Three spin-½ fermions in a quartic double well, in one dimension

Three spin-½ fermions (ħ = m = 1) move in the continuum on the whole line, in the potential v(x) = 0.02x⁴ − 0.16x². They have the Gaussian repulsion w(r) = exp(−r²). E is the lowest doublet, and E′ the lowest quartet.

Bounds, including those on v, orbital energies and Onsager's cost, are rounded outwards (lower ones down, upper ones up); a tiny safety margin can shift even round values. Tabulated gaps come from the printed numbers.

Cutting the line at ±6 with Neumann conditions can only lower E, and v ≥ 20.159 outside. With one, two or three particles out there, their repulsion dropped and the rest bounded as below, the energy is at least 0.039 + 20.159 = 20.198, −0.064 + 2 × 20.159 = 40.254 or 3 × 20.159 = 60.477. So a lower bound for |x| < 6 holds on the whole line, up to 20.198.

Inside the cuts, orbitals 1 to 5 have energies of at least −0.064, 0.129, 0.637, 1.199, 1.856. Dropping w gives E ≥ −2 × 0.064 + 0.129 = 0.001.

Onsager: w is positive definite, so the three particles with countercharges 0.8, 0.7 and 0.8 at −2, 0 and 2 have energy ≥ 0, self-terms included. In place of their repulsion, v gains 0.8w(|x + 2|) + 0.7w(|x|) + 0.8w(|x − 2|), at a cost of ½(3 + 0.8² + 0.7² + 0.8²)w(0) + 1.12w(2) + 0.64w(4) ≤ 2.406. The new levels inside the cuts give E ≥ 2 × 0.580 + 0.758 − 2.406 = −0.488, worse than dropping w.

A preliminary trial state gives E ≤ 0.5. Bazley's inequality w ≥ P[P(w + c)⁻¹P]⁻¹P − c holds for any projection P and shift c > 0. If P keeps the orbital products with energy under the cutoff 0.5 + 3c, all others stay at or above 0.5, and a finite matrix gives the bound. Projected singly, the pairs in the orbitals (1,1,2), even or odd under exchange, would trade means for harmonic means:
pair | number | ⟨w⟩ | 1/⟨1/(w + 0.05)⟩ − 0.05
(1,1) even | 1 | 0.299 | 0.054
(1,2) odd | 1.5 | 0.250 − 0.219 ≈ 0.031 | 0.007
(1,2) even | 0.5 | 0.250 + 0.219 ≈ 0.469 | 0.139
First order is about 0.001 + 0.299 + 1.5 × 0.031 + 0.5 × 0.469 ≈ 0.581. The cutoff 0.65 keeps three doublets and gives 0.189. The best trial state's main configurations in the first eight orbitals have these uncertified weights.
orbitals | energy | in that matrix's lowest state | in the best trial state
(1,1,2) | −2 × 0.064 + 0.129 = 0.001 | 1.0000 | 0.9313
(1,2,3) | −0.064 + 0.129 + 0.637 = 0.702 | left out | 0.0297
(2,3,3) | 0.129 + 2 × 0.637 = 1.403 | left out | 0.0153
(1,1,4) | −2 × 0.064 + 1.199 = 1.071 | left out | 0.0088
(1,2,5) | −0.064 + 0.129 + 1.856 = 1.921 | left out | 0.0044
(1,3,4) | −0.064 + 0.637 + 1.199 = 1.772 | left out | 0.0037
(2,4,4) | 0.129 + 2 × 1.199 = 2.527 | left out | 0.0018
all others | – | under 0.0005 | 0.0050

Rayleigh–Ritz with walls at ±6 gives upper bounds, and gaps are relative to w's effect, 0.491.
c | cutoff | Neumann states | lower | upper | gap | time
0.05 | 0.65 | 3 | 0.18 | 0.59 | 84% | 30 ms
0.3 | 1.4 | 10 | 0.38 | 0.55 | 35% | 30 ms
0.7 | 2.6 | 26 | 0.471 | 0.502 | 6.3% | 30 ms
1.5 | 5 | 82 | 0.4894 | 0.4932 | 0.77% | 40 ms
3 | 9.5 | 273 | 0.49194 | 0.49205 | 0.022% | 70 ms
7 | 21.5 | 1410 | 0.4920081 | 0.4920114 | 0.00067% | 1.2 s
At the fixed cutoff 9.5, c = 0.15 gives 0.490878, c = 1.5 gives 0.491852, c = 3 gives 0.491940 and c = 3.3 gives only the omitted states' 9.5 − 3 × 3.3 = −0.4. Altogether 0.4920081 ≤ E ≤ 0.4920114. Even without w, the enclosures of the orbital energies would leave a gap of 2.8×10⁻⁶.

The same method encloses the other state.
state | bound without w (inside the cuts) | main orbitals and weight | lower | upper | minus E
lowest quartet | 0.702 | (1,2,3), 99% | 0.886268 | 0.886288 | [0.3942566, 0.3942799]

Other repulsions give:
w | E | E′ − E
0.1 exp(−r²) | [0.05899, 0.05901] | [0.66378, 0.66381]
0.25 exp(−r²) | [0.14098, 0.14099] | [0.61114, 0.61116]
0.5 exp(−r²) | [0.26865, 0.26866] | [0.53042, 0.53044]
1.5 exp(−r²) | [0.67590, 0.67604] | [0.28947, 0.28962]